Delsarte–Yudin bounds for 104 pure states on ℂP⁵ with the Coulomb repulsion 1/r

N = 104 pure states of a system with 6 levels act as classical particles. Unit vectors x and y have the distance r = √(1 − |⟨x,y⟩|²). The energy E sums 1/r over all 5356 pairs, and E₀ is its minimum.

Bounds are rounded outwards (lower ones down, upper ones up). Gaps come from the printed bounds.

With t = |⟨x,y⟩|², a pair has f(t) = 1/(1 − t)^(1/2). The zonal polynomials of ℂP⁵ are P₁ = (6t − 1)/5, P₂ = (28t² − 14t + 1)/15, P₃ = (120t³ − 108t² + 24t − 1)/35, P₄ = (495t⁴ − 660t³ + 270t² − 36t + 1)/70, … By the addition theorem, each structure factor S_k = 1 + (1/52) Σ_pairs P_k(t) is a sum of squares. For h = Σ c_k P_k,
E = 5408 c₀ − 52 h(1) + Σ_pairs (f − h) + 52 Σ_(k≥1) c_k S_k,
so E₀ ≥ 5408 c₀ − 52 h(1) if h ≤ f and c₁, c₂, … ≥ 0.

Where should h touch f? The uniform moments are ⟨t^j⟩ = 1/6, 1/21, 1/56, … If S₁ to S_m vanished, a particle's 103 partners would have Σ t^j = 104⟨t^j⟩ − 1 = 49/3, 83/21, 6/7, … up to j = m. Rule m, the Gauss or Radau quadrature for these sums, puts w partners at each root t of a polynomial. As f's derivatives are nonnegative, its Hermite interpolant there is an h ≤ f. Each has c_k ≥ 0, and proves E₀ ≥ 52 Σ w f. The last column is the rule's own 1 + Σ w P_(m+1)(t), which no real configuration can make negative. All entries are calculated from the unrounded t and w.
m | polynomial | t (w) | f(t) | lower bound | S_(m+1)
1 | 309t − 49 | 0.159 (103) | 1.090 | 5838.9 | −2.5
2 | t(343t − 83) | 0 (35.5), 0.242 (67.5) | 1.000, 1.149 | 5877.49 | 0.34
At m = 3, 952t² − 161t − 11 has a root outside (0, 1). Rule 2 has S₄ = 1.9, S₅ = 0.43, S₆ = 1.2, S₇ = 0.97, S₈ = 1.0, and nothing negative up to k = 14, so by duality those degrees add nothing.

For an explicit h of degree 2, round the nodes to 0, 0.25, 0.25 (doubled where h is tangent). Calculated unrounded and shown to 6 decimals, f's divided differences are
order 0: 1, 1.154701, 1.154701
order 1: 0.618802, 0.7698
order 2: 0.603993
h = 1 + 0.618802t + 0.603993t(t − 0.25)
= 1 + 0.467804t + 0.603993t²
= 1.106729 + 0.6415 P₁ + 0.323568 P₂.
Here f − h = t(t − 0.25)² f⁽³⁾(ξ)/6 ≥ 0, h(1) = 2.071797 and E₀ ≥ 5877.4.

The best of 405 numerical descents has, numerically, 9 kinds of site, with t from 0 to 0.418. Its verified energy gives 5877.49 ≤ E₀ ≤ 5878.62. Random positions average 5951.11, so the correlation energy (the amount that the upper bound saves) is 72.49. Relative to the correlation energy, the gap is 55% at degree 1 and 1.6% at 2.

Of the remaining gap of 1.13, Σ (f − h) supplies 75.9% (all shares are uncertified, and from unrounded values). Here the trial's pairs are assigned to the relaxed optimum's nearest shell in t:
r | partners, relaxed | partners, trial | share of gap
0.871 | 67.5 | 65.58 | 45.6%
1.000 | 35.5 | 37.42 | 30.3%
The S_k supply 24.1%. Forbidding P_k at degree 2 adds the last column to the relative gap. A 0 means zero within the solvers' tolerance.
k | c_k | relaxed S_k | trial S_k | share of gap | loss
1 | 0.639 | 0 | 0.00072 | 2.1% | 719%
2 | 0.318 | 0 | 0.015 | 22.0% | 53%

No slack term can exceed the gap, so a ground state has every r ≥ 0.32 (by interval bounds on the last f − h; the trial's least is 0.763) and S₁ ≤ 1.13/(52c₁) ≤ 0.035.